Lower bounds from smaller clusters, for charges (+2, +3, −2, −2) of masses (1.5, 1, 1, 1) in a plane

Four point charges move in a continuous plane, with H = Σ pᵢ²/2mᵢ + Σᵢ<ⱼ qᵢqⱼ/rᵢⱼ and ħ = 1. Particles 1 to 4 have charges +2, +3, −2, −2 and masses 1.5, 1, 1, 1. E is the bottom of the spectrum, at zero total momentum, with identical particles symmetric in space. Labels such as 13 name groups of particles. Bound E by splitting H.

Bounds are rounded outwards (lower ones down, upper ones up). Gaps, and percentages of them, come from the printed numbers.

If H is split into pieces, E is at least the sum of their ground energies. An attraction −g/r with kinetic energy νk²/2, where the momentum k is conjugate to the separation, has the ground energy −2g²/ν. An isolated pair has ν = 1/mᵢ + 1/mⱼ:
attracting pairs | g | ν | energy alone
13, 14 | 4 | 5/3 | −19.2
23, 24 | 6 | 2 | −36

Drop the repulsions (12, 34) and divide each particle's kinetic energy equally among its attractions. Rounded down, the pairs get ν₁₃ = ν₁₄ = 5/6; ν₂₃ = ν₂₄ = 1, so E ≥ −2[2 × 16/(5/6) + 2 × 36/1] = −220.80. Better, particle 1 gives 0.5 to 13 and 0.5 to 14; 2 gives 0.5 to 23 and 0.5 to 24; 3 gives 0.4 to 13 and 0.6 to 23; 4 gives 0.4 to 14 and 0.6 to 24. Then ν₁₃ = ν₁₄ = 11/15; ν₂₃ = ν₂₄ = 1.1, and E ≥ −2[2 × 16/(11/15) + 2 × 36/1.1] ≥ −218.19.

At zero total momentum p₁ can be eliminated, and any combination Σcₙpₙ with cⱼ − cᵢ = 1 (and c₁ = 0) is conjugate to the separation of i and j. A semidefinite program picks
k₁₃ = 0.582p₂ + p₃ + 0.42p₄, ν₁₃ = 1.094
k₁₄ = 0.582p₂ + 0.42p₃ + p₄, ν₁₄ = 1.094
k₂₃ = −0.543p₂ + 0.457p₃ − 0.177p₄, ν₂₃ = 1.568
k₂₄ = −0.543p₂ − 0.177p₃ + 0.457p₄, ν₂₄ = 1.568
To three decimals, Σνk² is 1.666p₂² + 1.664p₃² + 1.664p₄² + 1.331p₂·p₃ + 1.331p₂·p₄ + 1.331p₃·p₄, and twice the kinetic energy is 1.667p₂² + 1.667p₃² + 1.667p₄² + 1.333p₂·p₃ + 1.333p₂·p₄ + 1.333p₃·p₄. Unrounded, the latter minus the former is positive semidefinite. So E ≥ −2[2 × 16/1.094 + 2 × 36/1.568] ≥ −150.34.

A triple can also keep part of a repulsion. Each takes a positive part of the kinetic form, which fixes its three ν (rounded here, with their shares of the isolated values; the rest of each is spent in triples that lack that pair). Its energy is at least inf (hφ)/φ for its Hamiltonian h and any φ > 0 (Barta). Here log φ is a polynomial of 255 terms in compactified distances, and Bernstein expansions verify the infimum. With optimized shares:
134: potential −0.56/r₁₃ − 0.56/r₁₄ + 0.48/r₃₄, with ν₁₃ = 0.2272 (14%), ν₁₄ = 0.2272 (14%), ν₃₄ = 0.0329 (1.6%). Its pair 13 alone would have −2.761, and the triple is above −3.728.
234: potential −3.42/r₂₃ − 3.42/r₂₄ + 3.52/r₃₄, with ν₂₃ = 1.102 (55%), ν₂₄ = 1.102 (55%), ν₃₄ = 0.269 (13%). Its pair 23 alone would have −21.23, and the triple is above −25.131.
123 (and likewise 124): potential −3.44/r₁₃ − 2.58/r₂₃ + 3/r₁₂, with ν₁₃ = 1.2677 (76%), ν₂₃ = 0.8530 (43%), ν₁₂ = 0.2504 (15%). Its pair 13 alone would have −18.67, and the triple is above −20.898.
So E ≥ −3.728 − 25.131 − 2 × 20.898 ≥ −70.66.

From above, 200 correlated Gaussians give E ≤ −61.46, in ball arithmetic. Relative to that energy:
pieces | E ≥ | gap | seconds
pairs, equal shares | −220.80 | 259% | –
pairs, tuned shares | −218.19 | 255% | –
pairs, mixed momenta | −150.34 | 145% | 0.02
triples | −70.66 | 15% | 150
Thus −70.66 ≤ E ≤ −61.46, from the row for triples. Triples close 90% of the gap that pairs leave.

The rest is uncertified. The triples' own trial energies add up to −69.83, so up to about 9.0% of their gap comes from bounding them, and the rest from the splitting. With the repulsions dropped, the best triples would give about −145. In the Gaussian state the repulsion is 25.7 (12) and 20.5 (34), or 52% of the pairs' gap of 88.88. Each triple's mean in that state exceeds its bound. The last column is the loss, relative to |E|, of the best splitting without that triple and its copies.
triple | mean | excess, over all copies | loss without it
134 | −2.735 | 0.993 | under 0.5%
234 | −21.818 | 3.313 | 22%
123 (×2) | −18.456 | 4.884 | 62%

The relaxations' optimal ⟨1/r⟩, beside the Gaussian state's:
pairs | coupling | pairs' optimum | triples' optimum | Gaussians
12 | +6 | dropped | 4.0 | 4.29
13, 14 | −4 | 14.6 | 8.4 | 7.07
23, 24 | −6 | 15.3 | 9.4 | 9.38
34 | +4 | dropped | 4.2 | 5.12